Building Bazley's bound for ¹A₁, ³A₁ and ³E in BH₃⁶⁺ (regular tetrahedron, R = 1.25 bohr)

Two electrons move in the continuum around fixed nuclei: B, H(1), H(2) and H(3) form a regular tetrahedron of edge R, where R = 1.25. In atomic units Ĥ = h₁ + h₂ + 1/r₁₂, with h = −∇²/2 − 5/r_B − 1/r_H(1) − 1/r_H(2) − 1/r_H(3). Energies omit the nuclear repulsion, 3·1/1.25 + 3·5/1.25 = 14.4. The point group is C3v, with B at (0, 0, 0.38), H(1) at (0.72, 0, −0.64), H(2) at (−0.36, 0.63, −0.64) and H(3) at (−0.36, −0.63, −0.64). In each of the sectors ¹A₁ (totally symmetric), ³A₁ and ³E (transforming like x), the levels are E₀ ≤ E₁ ≤ …, with each multiplet counted once. Which configurations carry the lower bound on E₀?

Bounds are rounded outwards (lower ones down, upper ones up). Gaps and percentages come from the printed numbers.

The states of h below −1.45 are counted by the eigenvalues above 1 of its Birman–Schwinger kernel. Expanding that in 2024 Sturmians, with a bound on the rest, shows that eigenvalue number 31 is at most 0.971, so there are only 30: 11×a₁ + 9×e + a₂. Gaussian orbitals |i⟩ approximate those, and 3×a₁ + 2×e more, marked °, allow for correlation. Bounds on their residuals prove h ≥ Σ eᵢ|i⟩⟨i| − 1.45(1 − P), where P projects on all 37. These are the main ones used below, with their radius about the centre of charge, their mean inverse distance from each kind of centre (which shows where they sit) and their e:

orbital | √⟨r²⟩ | ⟨1/r_B⟩ | ⟨1/r_H(1)⟩ | e
1a₁ | 0.508 | 4.99 | 0.81 | −14.912
2a₁ | 0.913 | 1.25 | 1.21 | −6.489
1e | 1.02 | 1.26 | 0.88 | −5.504
3a₁ | 1.31 | 1.34 | 0.59 | −4.820
4a₁ | 1.5 | 0.93 | 0.87 | −3.665
2e | 1.4 | 0.87 | 0.90 | −3.640
3e | 1.6 | 0.71 | 0.67 | −3.130
5a₁ | 1.9 | 0.71 | 0.64 | −3.086
4e | 2.2 | 0.66 | 0.51 | −2.763
6a₁ | 2.5 | 0.66 | 0.39 | −2.475
7a₁ | 2.5 | 0.54 | 0.56 | −2.124
7e | 2.7 | 0.48 | 0.47 | −1.966
9e | 3.7 | 0.40 | 0.33 | −1.654
11a₁ | 4.2 | 0.39 | 0.27 | −1.512
12a₁° | 1.5 | 2.13 | 1.07 | −0.839
13a₁° | 1.8 | 2.13 | 0.91 | −0.478
11e° | 1.7 | 2.07 | 0.73 | −0.168
14a₁° | 1.5 | 3.97 | 0.68 | 0.571

Without repulsion a configuration has its bare energy, the sum of its e. A state with an electron outside P is only known to lie above −14.912 − 1.45 = −16.362, a ceiling on every bound from these orbitals. Bazley's projection restores part of the repulsion: by Cauchy–Schwarz, 1/r₁₂ is at least the operator that is (Q r₁₂ Q)⁻¹ on a set Q of configurations and 0 elsewhere, so that replacement lowers every level. A bound is set either by an eigenvalue of the matrix inside Q or by something left outside. Q starts from the lowest configuration. Each later step adds the lowest one outside if that holds the bound down, and otherwise the one that gains most at that step. The first few give a certificate: with their bare energies D on a diagonal and a rounded matrix M ≥ Q r₁₂ Q, completing squares in D + M⁻¹ − x leaves as many negative ones as there are eigenvalues below x. That is done with the exact M⁻¹ and shown rounded, without terms under 0.0005, and rounding M and x can leave it a little below the table's row for the same configurations. The conclusions use each table's last row, and not these short certificates.

¹A₁ has 14·15/2 (a₁⊗a₁) + 11·12/2 (e⊗e) + 1·2/2 (a₂⊗a₂) = 172 configurations. From above, 128 correlated Gaussians give −26.8568, which leaves 2.9672 to recover from bare (1a₁)².

added to Q | its bare energy | bound set by | E₀ ≥ | recovered
(1a₁)² | −14.912 − 14.912 = −29.824 | Q's matrix | −27.544 | 76.8%
1a₁ 3a₁ | −14.912 − 4.820 = −19.732 | Q's matrix | −27.500 | 78.3%
1a₁ 14a₁° | −14.912 + 0.571 = −14.341 | Q's matrix | −27.454 | 79.9%
1a₁ 2a₁ | −14.912 − 6.489 = −21.401 | Q's matrix | −27.423 | 80.9%
1a₁ 6a₁ | −14.912 − 2.475 = −17.387 | Q's matrix | −27.399 | 81.7%
1a₁ 11a₁ | −14.912 − 1.512 = −16.424 | Q's matrix | −27.368 | 82.8%
1a₁ 13a₁° | −14.912 − 0.478 = −15.390 | Q's matrix | −27.356 | 83.2%
all 172 |  | Q's matrix | −27.142 | 90.4%

For the first three, with x = −27.458:

rows of M | rows of M⁻¹, to four decimals | diagonal of D + M⁻¹ − x
0.439  −0.100  −0.077 | 2.3790  0.2608  0.2378 | 0.0130
−0.100  1.070  −0.173 | 0.2608  0.9912  0.1995 | 8.7172
−0.077  −0.173  0.960 | 0.2378  0.1995  1.0967 | 14.2137

The quadratic form is about 14.214(v₃ + 0.017v₁ + 0.014v₂)² + 8.714(v₂ + 0.030v₁)² + 0.0014v₁². Outside Q nothing is below 1a₁ 2a₁ at −21.401, so E₀ ≥ −27.458, against the table's −27.454.

³A₁ has 14·13/2 (a₁⊗a₁) + 11·10/2 (e⊗e) = 146 configurations. From above, 128 correlated Gaussians give −20.3868, which leaves 1.0142 to recover from bare 1a₁ 2a₁.

added to Q | its bare energy | bound set by | E₀ ≥ | recovered
1a₁ 2a₁ | −14.912 − 6.489 = −21.401 | Q's matrix | −20.501 | 88.7%
1a₁ 4a₁ | −14.912 − 3.665 = −18.577 | Q's matrix | −20.473 | 91.5%
1a₁ 5a₁ | −14.912 − 3.086 = −17.998 | Q's matrix | −20.464 | 92.4%
1a₁ 13a₁° | −14.912 − 0.478 = −15.390 | Q's matrix | −20.459 | 92.9%
1a₁ 7a₁ | −14.912 − 2.124 = −17.036 | Q's matrix | −20.454 | 93.4%
1a₁ 12a₁° | −14.912 − 0.839 = −15.751 | Q's matrix | −20.447 | 94.1%
2a₁ 3a₁ | −6.489 − 4.820 = −11.309 | Q's matrix | −20.442 | 94.6%
all 146 |  | Q's matrix | −20.404 | 98.3%

For the first three, with x = −20.466:

rows of M | rows of M⁻¹, to four decimals | diagonal of D + M⁻¹ − x
1.111  −0.262  −0.172 | 0.9469  0.1492  0.0748 | 0.0119
−0.262  1.580  0.165 | 0.1492  0.6624  −0.0453 | 2.5514
−0.172  0.165  1.848 | 0.0748  −0.0453  0.5521 | 3.0201

The quadratic form is about 3.020(v₃ + 0.025v₁ − 0.015v₂)² + 2.551(v₂ + 0.059v₁)² + 0.0011v₁². Outside Q nothing is below 1a₁ 3a₁ at −19.732, so E₀ ≥ −20.466, against the table's −20.464.

³E has 14·11 (a₁⊗e) + 11·10/2 (e⊗e) + 11·1 (e⊗a₂) = 220 configurations. From above, 128 correlated Gaussians give −19.3294, which leaves 1.0866 to recover from bare 1a₁ 1e.

added to Q | its bare energy | bound set by | E₀ ≥ | recovered
1a₁ 1e | −14.912 − 5.504 = −20.416 | Q's matrix | −19.460 | 88.0%
1a₁ 4e | −14.912 − 2.763 = −17.675 | Q's matrix | −19.437 | 90.1%
1a₁ 2e | −14.912 − 3.640 = −18.552 | Q's matrix | −19.423 | 91.4%
1a₁ 11e° | −14.912 − 0.168 = −15.080 | Q's matrix | −19.411 | 92.5%
1a₁ 9e | −14.912 − 1.654 = −16.566 | Q's matrix | −19.398 | 93.7%
1e 3a₁ | −5.504 − 4.820 = −10.324 | Q's matrix | −19.392 | 94.2%
1a₁ 7e | −14.912 − 1.966 = −16.878 | Q's matrix | −19.390 | 94.4%
all 220 |  | Q's matrix | −19.354 | 97.7%

For the first three, with x = −19.425:

rows of M | rows of M⁻¹, to four decimals | diagonal of D + M⁻¹ − x
1.046  −0.250  −0.200 | 1.0098  0.1204  0.1307 | 0.0188
−0.250  2.012  0.078 | 0.1204  0.5124  −0.0108 | 2.2624
−0.200  0.078  1.473 | 0.1307  −0.0108  0.6972 | 1.5702

The quadratic form is about 2.262(v₂ + 0.053v₁ − 0.005v₃)² + 1.570(v₃ + 0.084v₁)² + 0.0014v₁². Outside Q nothing is below 1a₁ 3e at −18.042, so E₀ ≥ −19.425, against the table's −19.423.

Taking out of the full Q every configuration with an orbital of one symmetry lowers the bounds by:

orbitals | ¹A₁ | ³A₁ | ³E
a₁ | 2.682 (to bare (1a₁)²) | 0.997 (to bare 1a₁ 2a₁) | 1.062 (to bare 1a₁ 1e)
e | 0.061 | 0.009 | 1.062 (to bare 1a₁ 1e)
a₂ | under 0.001 | unused | under 0.001

The full bounds took 38 s. In the vector that attains each (uncertified), the slack comes from the projected repulsion and from replacing h by e. Those two parts reach from the unrounded bound up to that vector's own true energy, and so need not add up to the gap to the Gaussians' upper bound. That gap is also given relative to the ionization energy (the ion's ground energy, from a separate trial function, less this level's upper bound: −14.909 + 26.856 = 11.947 for ¹A₁, −14.909 + 20.386 = 5.477 for ³A₁, −14.909 + 19.329 = 4.420 for ³E).

sector | leading weights | true − projected repulsion | ⟨h₁ + h₂⟩ − bare | gap
¹A₁ | (1a₁)² 0.993, 1a₁ 2a₁ 0.0021, 1a₁ 3a₁ 0.0018 | 2.8879 − 2.6000 = 0.2879 | 0.0197 | 0.2852 (2.4%)
³A₁ | 1a₁ 2a₁ 0.988, 1a₁ 4a₁ 0.0063, 1a₁ 3a₁ 0.0018 | 0.9737 − 0.9612 = 0.0125 | 0.0101 | 0.0172 (0.31%)
³E | 1a₁ 1e 0.979, 1a₁ 2e 0.011, 1a₁ 4e 0.0062 | 1.0298 − 1.0093 = 0.0205 | 0.0099 | 0.0246 (0.56%)